Boundary terms in a cluster bound for the ionic Hubbard model on a two-dimensional net with four-rings, hexagons and six sites per cell at n = 7/6

Spin-½ electrons move on an infinite two-dimensional lattice with sites A, B, C, D, E and F in each cell. Each cell's bonds, with the far end's cell offset in brackets, are of ten types:
  α: A–C
  β: A–E
  γ: B–C
  δ: C–F
  ζ: D–F
  θ: E–F
  ι: B–C(1,0)
  ν: E–F(1,0)
  ξ: D–B(0,1)
  π: F–C(0,1)
Coordination numbers are 2 for A and D, 3 for B and E, and 5 for C and F.

  H = −Σ_bonds t T_ij + Σ_sites [U d_i + ε n_i],

with T_ij = Σ_σ (c†_iσ c_jσ + h.c.), n_i = n_i↑ + n_i↓ and d_i = n_i↑ n_i↓. Here t = 1 and U = 5; ε = 3 on A, B and F; ε = −3 on C, D and E. There are n = 7/6 electrons per site, or 7 per cell, and e is the ground-state energy per site.

Take the clusters I = A00 B00 C00 D00 E00 F00 and II = D00 E00 F00 B01 F10 C11, with sites numbered 1 to 6 in that order. Sites are named by position, so B10 is site B of cell (1,0). Which equalities between the means of equivalent operators raise their lower bound on e most, starting from equal weights?

Bounds are rounded outwards (lower ones down, upper ones up). Gaps and percentages come from the printed numbers.

Averaging a ground state over the lattice's symmetries keeps its energy and gives equivalent terms equal means. So if a cluster operator h has the same total coefficient, for each type of term, as one cell of H − μ Σ n_i, then 6e − 7μ = ⟨h⟩, which is at least the lowest level λ of h over all sectors of particle number and Sᶻ. Each bound has its own best μ, and a cluster's means refer to a mixture of the lowest states of h with the right density. Cluster I has the bonds α 13, β 15, γ 23, δ 36, ζ 46, θ 56. Cluster II has the bonds ζ 13, θ 23, ι 46, ν 25, ξ 14, π 56. Equal weights on all their symmetric copies give
  h on I = −(T_13 + T_15 + T_23 + T_36) − 0.5(T_46 + T_56) + 5 d_1 + 2.5(d_2 + d_3 + d_4 + d_5) + (5/3) d_6 + 3 n_1 + 1.5 n_2 − 1.5(n_3 + n_4 + n_5) + n_6 − μ[n_1 + 0.5(n_2 + n_3 + n_4 + n_5) + (1/3) n_6],
  h on II = −0.5(T_13 + T_23) − (T_14 + T_25 + T_46 + T_56) + 2.5(d_1 + d_2 + d_4 + d_6) + (5/3)(d_3 + d_5) + 1.5 n_4 − 1.5(n_1 + n_2 + n_6) + (n_3 + n_5) − μ[0.5(n_1 + n_2 + n_4 + n_6) + (1/3)(n_3 + n_5)],
and, adding the two λ, e ≥ −1.2794 at μ ≈ 4.11. The largest sector has 400 states. Some of the means that should agree are (uncertified)
  n_2 in I 0.871, n_4 in II 0.522;
  d_4 in I 0.935, d_1 in II 0.585;
  n_4 in I 1.934, n_1 in II 1.564;
  d_5 in I 0.757, d_2 in II 0.590;
  n_5 in I 1.752, n_2 in II 1.569;
  d_6 in I 0.070, d_3 in II 0.008, d_5 in II 0.040;
  n_6 in I 0.836, n_3 in II 0.293, n_5 in II 0.511;
  T_46 in I 0.532, T_13 in II 0.904;
  T_56 in I 0.496, T_23 in II 0.911.

Upper bounds come from trial states. Uncorrelated sites, filled at random so as to minimize just the on-site terms, have energy 0. A Hartree–Fock state (local spins up to 0.36, a net spin of 0.08 per site) gives e ≤ −0.8326. Separate strips holding 9/10 of the bonds, in matrix-product states of bond dimension 120, give e ≤ −0.8245. A gap is the distance from a lower bound to −0.8326, relative to the energy 0.8326 gained over the uncorrelated sites.

If operators O₁ and O₂ are equivalent in the lattice, a multiple of O₁ − O₂ may be added to h, and the best one forces ⟨O₁⟩ = ⟨O₂⟩. We write X_ij = Σ_σ (c†_iσ c_jσ + h.c.) n_i,−σ and Y_ij = Σ_σ (c†_iσ c_jσ + h.c.)(n_i,−σ − n_j,−σ)². For the five types of operator whose means disagree most, among simple ones on up to three orbitals, imposing just the most violated relation gives
  n_4 n_5 n_6 in I − n_1 n_2 n_3 in II, with mean 2.257: e ≥ −1.2790;
  n_4 n_6 in I − n_1 n_3 in II, with mean 1.209: e ≥ −1.2790;
  n_5 n_6 in I − n_2 n_3 in II, with mean 1.059: e ≥ −1.2790;
  n_4 n_5 in I − n_1 n_2 in II, with mean 0.936: e ≥ −1.2739;
  n_5 d_4 in I − n_2 d_1 in II, with mean 0.721: e ≥ −1.2692.
Each step below makes such trials and keeps the best, reoptimizing all coefficients. An arrow is a translation, and ~ another symmetry.
step | O₁ | O₂ | their sites | ⟨O₁⟩, ⟨O₂⟩ before | both after | lower bound | its rise as a share of the starting gap
1 | n_5 d_4 in I | n_2 d_1 in II | E00 D00 → E00 D00 | 1.635, 0.914 | 1.183 | −1.2692 | 2.3%
2 | Y_46 in I | Y_13 in II | D00 F00 → D00 F00 | 0.796, 0.121 | 0.299 | −1.2588 | 2.3%
3 | n_3 in II | n_5 in II | F00 → F10 | 0.956, 0.480 | 0.490 | −1.2524 | 1.4%
4 | n_4 n_6 in I | n_1 n_3 in II | D00 F00 → D00 F00 | 1.334, 0.786 | 0.903 | −1.2392 | 3.0%
5 | n_2 in I | n_4 in II | B00 → B01 | 0.968, 0.578 | 0.689 | −1.2315 | 1.7%
6 | Y_56 in I | Y_23 in II | E00 F00 → E00 F00 | 0.384, 0.191 | 0.231 | −1.2305 | 0.2%
7 | X_46 in I | X_13 in II | D00 F00 → D00 F00 | 0.921, 0.795 | 0.838 | −1.2277 | 0.6%
8 | n_1 d_2 in II | n_4 d_5 in I | D00 E00 → D00 E00 | 1.204, 1.030 | 1.144 | −1.2260 | 0.4%
9 | d_5 T_46 in I | d_2 T_13 in II | E00 D00 F00 → E00 D00 F00 | 0.691, 0.637 | 0.659 | −1.2254 | 0.1%

At step 3 the largest mismatch, 0.493 between n_1 n_2 n_3 in II and n_4 n_5 n_6 in I, would have gained 0.0011, against 0.0064 for the one kept. Steps 1, 2, 4, 6, 7, 8 and 9 bring in operators that h did not contain. Rounded to three decimals, the final certificate, at μ = 4.378, adds to h
  0.547(n_5 d_4 in I − n_2 d_1 in II) + 0.003(Y_46 in I − Y_13 in II) + 0.354(n_3 in II − n_5 in II) + 0.184(n_4 n_6 in I − n_1 n_3 in II) + 0.218(n_2 in I − n_4 in II) + 0.077(Y_56 in I − Y_23 in II) + 0.24(X_46 in I − X_13 in II) + 0.196(n_1 d_2 in II − n_4 d_5 in I) + 0.135(d_5 T_46 in I − d_2 T_13 in II).
With 0, 1, 2, … electrons the lowest levels are about 0.00, −4.73, −8.96, −12.66, −15.50, −17.47, −18.034, −18.042, −18.041, −17.18, −15.31, −12.72, −8.65 on I; 0.00, −4.54, −8.79, −12.61, −15.46, −17.92, −19.956, −19.957, −19.88, −19.23, −17.96, −16.15, −13.89 on II. The proved minima give e ≥ [−18.0418 − 19.9566 + 4.378 × 7]/6 = −1.2254.

Optimizing the weights of H's terms imposes 14 relations and gives −1.2173. Whole families, with S_i the spin at i, P_ij = c†_i↑ c†_i↓ c_j↓ c_j↑ + h.c., S_ij = ½ c†_i σ c_j + h.c. (σ being the Pauli matrices) and R_kij = c†_k↑ c†_k↓ (c_i↓ c_j↑ + c_j↓ c_i↑) + h.c., add to that:
family | more relations | lower bound | share of that gap closed
+ X_ij | 6 | −1.2150 | 0.6%
+ Y_ij | 3 | −1.2153 | 0.5%
+ S_i·S_j | 3 | −1.2158 | 0.4%
+ n_k S_i·S_j | 3 | −1.2158 | 0.4%
+ n_i d_j | 6 | −1.2161 | 0.3%
+ d_i d_j | 3 | −1.2162 | 0.3%
+ d_k T_ij | 3 | −1.2164 | 0.2%
+ d_k S_i·S_j | 3 | −1.2166 | 0.2%
+ n_i n_j | 3 | −1.2169 | 0.1%
+ S_k·S_ij | 3 | −1.2169 | 0.1%
+ T_ij | 1 | −1.2171 | 0.1%
+ the families on up to two orbitals together | 28 | −1.2132 | 1.1%
+ the families on up to three orbitals together | 47 | −1.2126 | 1.2%
The first eight families' largest mismatches at the optimized weights are X_54 in I 0.018 against X_21 in II −0.043; Y_56 in I 0.390 against Y_23 in II 0.318; S_2·S_3 in II −0.016 against S_5·S_6 in I −0.036; n_1 S_2·S_3 in II −0.028 against n_4 S_5·S_6 in I −0.065; n_2 d_1 in II 1.212 against n_5 d_4 in I 1.190; d_1 d_2 in II 0.497 against d_4 d_5 in I 0.476; d_5 T_46 in I 0.710 against d_2 T_13 in II 0.683; d_2 S_1·S_3 in II −0.079 against d_5 S_4·S_6 in I −0.095.
The families n_k T_ij, R_kij, P_ij and n_k n_i n_j, with ten relations in all, gain next to nothing alone and have no row. The last row took 3 s from a warm start, and the nine chosen relations reach 81% of its gain over their starting point.

The gap 0.3800 of the best bound splits among the terms of H by the difference of their uncertified means:
term | coefficient per site | mean in the bound | in the best trial state | part of the gap
d_i on A | 5/6 | 0.0426 | 0.0297 | −0.0108
n_i on A | 0.5 | 0.8196 | 0.7948 | −0.0124
n_i on B | 0.5 | 0.6847 | 0.4734 | −0.1057
d_i on C | 5/6 | 0.5661 | 0.6858 | 0.0998
n_i on C | −0.5 | 1.5374 | 1.6586 | −0.0606
d_i on D | 5/6 | 0.7226 | 0.8016 | 0.0658
n_i on D | −0.5 | 1.7160 | 1.7913 | −0.0377
d_i on E | 5/6 | 0.7006 | 0.7548 | 0.0452
n_i on E | −0.5 | 1.6916 | 1.7397 | −0.0241
d_i on F | 5/6 | 0.0386 | 0.0577 | 0.0159
T_ij on α bonds | −1/6 | 0.6871 | 0.5558 | 0.0219
T_ij on β bonds | −1/6 | 0.9451 | 0.6027 | 0.0571
T_ij on γ bonds | −1/6 | 1.0469 | 0.6705 | 0.0627
T_ij on δ bonds | −1/6 | 0.9077 | 0.5836 | 0.0540
T_ij on ζ bonds | −1/6 | 0.9739 | 0.6906 | 0.0472
T_ij on θ bonds | −1/6 | 0.5223 | 0.7478 | −0.0376
T_ij on ι bonds | −1/6 | 0.9179 | 0.7293 | 0.0314
T_ij on ν bonds | −1/6 | 1.0994 | 0.7205 | 0.0632
T_ij on π bonds | −1/6 | 1.1953 | 0.5458 | 0.1083
Three smaller terms, not listed, make up −0.0037. These approximate parts add up to 0.3799.

Result: −1.2126 ≤ e ≤ −0.8326, a gap of 46%. The lower bound comes from adding the families on up to three orbitals together, by a separate certificate that is not shown.